Choosing N-representability conditions beyond P, Q and G: 10 electrons in 7 orbitals of hydrogen peroxide with its O1–O2–H4 angle at 120°

Hydrogen peroxide (H₂O₂, SMILES OO, with its heavy atoms numbered from the left), with its O1–O2–H4 angle set to 120°. Bond lengths in Å: O1–O2 1.42; O2–H4 0.97. We keep 10 electrons in 7 localized RHF/cc-pVDZ orbitals, and freeze the other 8. Filled in the mean field: 1 = σ(O2–H4), 2 = sp(O1), 3 = σ(O1–O2), 4 = p(O2), 5 = p(O1). Empty: 6 = σ*(O1–O2), 7 = σ*(O2–H4).

H = Σ h_pq E_pq + ½ Σ (pq|rs)(E_pq E_rs − δ_qr E_ps), where E_pq = a_p†a_q + b_p†b_q, and a and b annihilate up and down electrons. Our bounds are for this finite model, defined by these rounded integrals, with h_pq = h_qp, (pq|rs) = (qp|rs) = (rs|pq) and all others zero. Repulsion integrals under 10 were replaced by their mean field. All energies are in millihartree.
h11 = −5376, h22 = −5398, h33 = −5871, h44 = −5001, h55 = −5062, h66 = −5211, h77 = −3704, h12 = −26, h13 = −335, h16 = 173, h17 = −792, h23 = −285, h26 = −257, h36 = −30, h37 = 110, h45 = −80, h67 = 17
(11|11) = 875, (11|22) = 296, (11|33) = 517, (11|44) = 674, (11|55) = 299, (11|66) = 519, (11|77) = 707, (22|22) = 908, (22|33) = 540, (22|44) = 313, (22|55) = 737, (22|66) = 582, (22|77) = 261, (33|33) = 746, (33|44) = 573, (33|55) = 565, (33|66) = 707, (33|77) = 434, (44|44) = 788, (44|55) = 335, (44|66) = 575, (44|77) = 555, (55|55) = 792, (55|66) = 588, (55|77) = 265, (66|66) = 721, (66|77) = 437, (77|77) = 667
(13|13) = 34, (14|14) = 71, (16|16) = 33, (17|17) = 170, (23|23) = 36, (25|25) = 107, (26|26) = 58, (34|34) = 30, (35|35) = 28, (36|36) = 223, (37|37) = 19, (46|46) = 28, (47|47) = 26, (56|56) = 28, (67|67) = 19
(11|12) = −14, (11|17) = 114, (11|23) = 13, (11|26) = 44, (11|36) = −167, (11|37) = 19, (11|67) = 12, (22|13) = 29, (22|16) = −20, (22|17) = 32, (22|26) = −16, (22|36) = 188, (22|37) = −15, (22|67) = −10, (33|13) = 52, (33|16) = −40, (33|17) = 115, (33|23) = 42, (33|26) = 62, (33|37) = −21, (44|13) = 20, (44|16) = −13, (44|17) = 169, (44|26) = 49, (44|36) = −182, (44|37) = −17, (44|67) = 29, (55|13) = 25, (55|16) = −21, (55|17) = 39, (55|23) = 20, (55|36) = 180, (55|37) = −20, (66|13) = 37, (66|16) = −29, (66|17) = 126, (66|23) = 25, (66|26) = 46, (66|37) = −24, (66|67) = 13, (77|12) = −10, (77|13) = −15, (77|17) = 23, (77|26) = 34, (77|36) = −130, (77|37) = 20, (77|67) = 15
(13|16) = −31, (13|17) = 22, (13|67) = −15, (14|34) = 19, (14|46) = −16, (14|47) = 34, (16|17) = −11, (16|37) = −12, (16|67) = 18, (17|26) = 13, (17|36) = −66, (17|37) = −23, (17|67) = 14, (23|26) = 42, (23|36) = 18, (25|34) = 10, (25|35) = 23, (25|56) = 19, (26|36) = −11, (34|35) = 10, (34|46) = −27, (35|56) = 26, (36|67) = −17, (37|67) = −16

How cheaply can we bound the energy E of the lowest singlet to within 0.4? The variational 2-RDM (two-electron reduced density matrix) lower bound, or bootstrap, is a semidefinite program. Its unknowns are the one- and two-body moments (expectation values), and it minimizes ⟨H⟩ under conditions that the true state meets. The moments that it finds, the minimizer, need not be those of any state. They can be taken real, and averaged over spin rotations and the changes of orbitals' signs that leave H unchanged. We start with the sum rules ⟨N⟩ = 10, ⟨E_pq N⟩ = 10⟨E_pq⟩ and ⟨S²⟩ = 0, and with ⟨O†O⟩ ≥ 0 for every O that removes two electrons (the P condition), adds two (Q) or moves one (G). At each step we try further conditions, going on to larger ones, up to a limit, if none gains much. We shortlist them by their results, and from that list keep the cheapest that meets the target, or else the cheapest that gains at least three quarters as much as the best.

For orbital 1, say, α1 = a1†a1, β1 = b1†b1, α1′ = 1 − α1, n1 = E11, m1 = 2 − n1, S1 is its spin, and z1, s1 and d1 project on zero, single and double occupation. A configuration lists the number of electrons in each orbital. The upper bound comes from a truncated configuration-interaction (CI) trial state, here multireference CISD (up to two electrons moved from 2222200 or 2202220), at −30580.012. Its main configurations, with their weights rounded down, are 2222200 96.6%, 2202220 2.0%, 0222202 0.58%, 1212211 0.19%, 2112220 0.16%, 2022220 0.09%. We build several such states with the help of full CI, which is affordable here, and pick one with a small error. Full CI also guides the search, by showing how much is left to gain. Numbers are computed in floating point unless they are called proved. Proved bounds are rounded outwards. Unproved energies and gains can be off by 1 in their last digit, as we round them so that they add up. Working uses the printed numbers, an expectation value given without working uses the unrounded moments, and a 0 may be a small number rounded.

Step 1. P, Q and G give −30582.035, which leaves a gap of 2.023. We show a few of the moments, rounded, in units of 10⁻⁴. We mostly pick ones that differ a lot from the trial state's, or that a test below depends on.
moment | meaning | trial state | minimizer
d6 | σ*(O1–O2) doubly occupied | 247 | 260
z1 | σ(O2–H4) empty | 62 | 70
m1n6 | holes in σ(O2–H4) times electrons in σ*(O1–O2) | 38 | 126
n6n7 | electrons in σ*(O1–O2) times electrons in σ*(O2–H4) | 30 | 141
S1·S6 | spin correlation of σ(O2–H4) and σ*(O1–O2) | 4 | 14
E71² | a pair from σ(O2–H4) to σ*(O2–H4) | −1540 | −1600
E61E73 | electrons from σ(O2–H4) to σ*(O1–O2) and from σ(O1–O2) to σ*(O2–H4) | −183 | 4
Against the trial state, the minimizer changes the terms of H that move no electrons by +3.05. Among the others, it saves most on moving two electrons from σ(O2–H4) and σ(O1–O2) to σ*(O1–O2) and σ*(O2–H4) (−1.42), then a pair from σ(O2–H4) to σ*(O2–H4) (−1.02), then a pair from σ(O2–H4) to σ*(O1–O2) (−0.53).
With K = n6 + n7 electrons excited, ⟨K(K − 1)⟩/⟨K⟩ would be 1 for double excitations alone. It is 1.02 in the trial state and 1.32 in the minimizer, whose excitations come in larger bunches.

To find the numbered tests, we scan thousands of simple inequalities at the minimizer, and pick a few that it breaks, favouring short ones with a large estimated gain. For contrast, we sometimes add one that it meets.

(1) W = S1·S7 − 3 S1·S6 vanishes unless σ(O2–H4) has an unpaired electron. If only orbital 7 has one too, W ≥ −¾, and if only 6 has, W ≥ −¾. If both have, W is −½ in the quartet and ½ ± ½√13 in the doublets. So, rounding down, W ≥ −(11/8) s1.
⟨(11/8) s1 + S1·S7 − 3 S1·S6⟩ = (11/8)(24) + (−16) − 3(14) = −25, which is impossible. The trial state gives 12.7. Mixing in 25/37.7 ≈ 66% of the trial state would repair it, so alone it can close at most that much of the gap.

(2) The spin of σ(O2–H4) can couple to σ*(O1–O2) only while that holds one electron, and S1·S6 is −¾ in a singlet and ¼ in a triplet. So S1·S6 ≤ ¼ s6.
⟨¼ s6 − S1·S6⟩ = ¼(25) − 14 = −7.75, which is impossible. The trial state gives 2.1. So alone it can close at most 7.75/9.85 ≈ 79% of the gap.

(3) X = n7 − m1, the electrons in σ(O2–H4) and σ*(O2–H4) less 2, takes integer values, so X² ≥ X.
⟨X⟩ = ⟨n7 − m1⟩ = 180 − 164 = 16
⟨X²⟩ = ⟨m1 + n7 + 2 z1 + 2 d7 − 2 m1n7⟩ = 164 + 180 + 2(70) + 2(77) − 2(306) = 26
⟨½X(X − 1)⟩ = ½(26) − ½(16) = 5, so it holds. The trial state gives 9.6.

Erdahl's T1 condition is ⟨O†O + OO†⟩ ≥ 0 for any sum O of products of three annihilators. The three-body terms cancel. T2 is like T1, but for products of a creator followed by two annihilators. T2′ extends T2 by letting each of its two squares add its own single annihilators, on any of the same orbitals, to O. Braces limit O to some orbitals. Three sets in braces give the orbitals for each of O's three factors. We can ask that a few orbitals have a positive reduced density matrix, with only the electron numbers and spins that the other orbitals can complete. Its higher moments are new unknowns, shared with any other condition on those orbitals.
A condition's cost is its number of Lagrange multipliers: one for an equation or inequality, and r(r + 1)/2 for each spin block with r rows, which makes 3724 for P, Q and G. Its least eigenvalue is that of its matrix at the current minimizer, in the moments' units, with a row for each distinct product of operators. Its gain is the rise in the bound when we add it and solve again. A density matrix has a row for each allowed state. Higher moments are chosen to make the least eigenvalue as large as possible, even where kept conditions share them.
To search for good orbitals for a type of condition, we estimate the gains of many choices, solve with up to three of the most promising, and list the best. Other candidates may just take the orbitals of a numbered test. In all we solve with 18 conditions, and list 10.
condition | cost | least eigenvalue | gain
(2) alone | 1 | – | 0.066
(1) alone | 1 | – | 0.065
density matrix of {1,6} | 15 | −4.5 | 0.078
density matrix of {1,7} | 15 | 0.12 | 0.000
(1) for every choice of orbitals | 210 | – | 0.076
T1 on {1,3,6,7} | 220 | −11 | 0.199
T2 on {1,3,7} | 423 | −9.2 | 0.237
T2′ on {1,6,7} | 606 | −20 | 0.286
T2 on {1,3,6}†{6,7}{1,3,7} | 681 | −21 | 0.686
T2′ on {1,3,6,7}†{1,7}{1,6,7} | 898 | −22 | 0.753
We keep T2 on {1,3,6}†{6,7}{1,3,7}, and the gap falls to 1.337.

Step 2. The unit is now 10⁻⁵.
moment | meaning | trial state | minimizer
z1 | σ(O2–H4) empty | 623 | 651
m1n6 | holes in σ(O2–H4) times electrons in σ*(O1–O2) | 384 | 881
n6n7 | electrons in σ*(O1–O2) times electrons in σ*(O2–H4) | 303 | 1054
E71² | a pair from σ(O2–H4) to σ*(O2–H4) | −15400 | −15768
E61E73 | electrons from σ(O2–H4) to σ*(O1–O2) and from σ(O1–O2) to σ*(O2–H4) | −1834 | −1223
⟨K(K − 1)⟩/⟨K⟩ is 1.21, against 1.02 in the trial state.

(4) This tests the amplitude for moving two electrons from σ(O1–O2) and σ*(O1–O2) to σ(O2–H4) and σ*(O2–H4) with the T2 operators u = b1†a1a3, v = b6†a1a7 and w = b7†a3a7, writing (u,v) for ⟨u†v + vu†⟩.
(u,u) = ⟨α1β1′α3 + α1′β1α3′⟩ = ⟨β1′ − α1′β1′ + α1′α3′ − β1′α3′⟩ = 799 − 651 + 74 − 150 = 72
(v,v) = ⟨α1β6′α7 + α1′β6α7′⟩ = ⟨α7 + α1′β6 − α1′α7 − β6α7⟩ = 896 + 231 − 787 − 284 = 56
(w,w) = ⟨α3α7β7′ + α3′α7′β7⟩ = ⟨α7 − α3′α7 + α3′β7 − α7β7⟩ = 896 − 147 + 174 − 765 = 158
(u,v) = ⟨−a7†b1†b6a3⟩ = −48
(u,w) = ⟨a1†b7†b1a7⟩ = 105
(v,w) = ⟨−a1†b7†b6a3⟩ = −36
For O = 2u + v − w, (O,O) = 4(72) + 56 + 158 + 4(−48) − 4(105) − 2(−36) = −38, which is impossible. The trial state gives 54.

Doublet or quartet limits O to that spin.
We solve with 20 conditions, and list 11.
condition | cost | least eigenvalue | gain
(4) with any coefficients | 6 | −5.8 | 0.010
T1 on {1,7}{1,3,6}{3,6,7} | 181 | −26 | 0.017
T1 on {1,3,4,7} | 220 | −25 | 0.031
T2′ on {1,3,7} | 606 | −12 | 0.019
T2 on {1,6,7}†{1,6}{1,3,7} | 681 | −33 | 0.135
quartet T2 on {1,3,6,7}†{1,3,6,7}{2,3,6,7} | 820 | −76 | 0.558
T1 on {1,3,4,6,7} | 875 | −49 | 0.118
T2′ on {1,3,6,7}†{1,7}{1,6,7} | 898 | −59 | 0.144
T2′ on {1,3,6,7}†{1,7}{1,3,7} | 898 | −60 | 0.135
density matrices of {1,3,6,7} and {1,4,6,7} | 1014 | −11 | 0.900
T2 on {1,3,6,7} | 2380 | −105 | 0.371
We keep the density matrices of {1,3,6,7} and {1,4,6,7}, and the gap falls to 0.437.

Step 3.
moment | meaning | trial state | minimizer
n7 | electrons in σ*(O2–H4) | 1607 | 1697
m2n7 | holes in sp(O1) times electrons in σ*(O2–H4) | 27 | 79
n6n7 | electrons in σ*(O1–O2) times electrons in σ*(O2–H4) | 303 | 391
E71² | a pair from σ(O2–H4) to σ*(O2–H4) | −15400 | −15579
E71E63 | electrons from σ(O2–H4) to σ*(O2–H4) and from σ(O1–O2) to σ*(O1–O2) | 8289 | 8532

A triangle inequality says that the probabilities of an occupation pattern on three spin orbitals and of its opposite have a nonnegative sum.
We solve with 16 conditions, and list 7.
condition | cost | least eigenvalue | gain
density matrices of {1,4,5}, {3,4,5}, {4,5,6} and {4,5,7} | 364 | −0.32 | 0.023
all triangle inequalities | 728 | 0.24 | 0.000
T2 on {2,6}†{1,6,7}{2,3,6} | 731 | −3.1 | 0.004
T2′ on {1,3,6}†{3,6,7}{2,3,6,7} | 1711 | −7.3 | 0.012
T2 on {1,2,3,6} | 2380 | −2.9 | 0.008
T1 on {1,2,3,4,6,7} | 2695 | −7.4 | 0.009
T2′ on {1,2,3,6}†{1,2,6,7}{2,3,6,7} | 6073 | −18 | 0.067
We keep T2′ on {1,2,3,6}†{1,2,6,7}{2,3,6,7}, and the gap falls to 0.370.

These three additions cost 7768, and meet the target. Leaving out each addition in turn would lose 0.000, 0.257 and 0.067. So T2 on {1,3,6}†{6,7}{1,3,7}, the costliest that the target can spare, could now be dropped, which would save 681 and leave a gap of 0.370. For comparison, P, Q and G would leave 1.203 with all of T1 at a cost of 6958, or 0.243 with all of T2′ at a cost of 74781.

For the conditions that we kept, the Lagrange multipliers write H as a constant plus terms with nonnegative expectation values (a sum-of-squares certificate, too long to print). Rounding them and the trial state, checking in exact arithmetic and rounding the result outwards proves −30580.383 ≤ E ≤ −30580.012.
Evaluating the certificate in the trial state shows where the remaining gap is, rounded so as to add up: 0.012 in P, 0.053 in Q, 0.140 in G, 0.073 in the density matrices of {1,3,6,7} and {1,4,6,7} and 0.092 in T2′ on {1,2,3,6}†{1,2,6,7}{2,3,6,7}. The other condition has under 0.001. Full CI gives −30580.245, so 0.233 of the gap is the trial state's own error.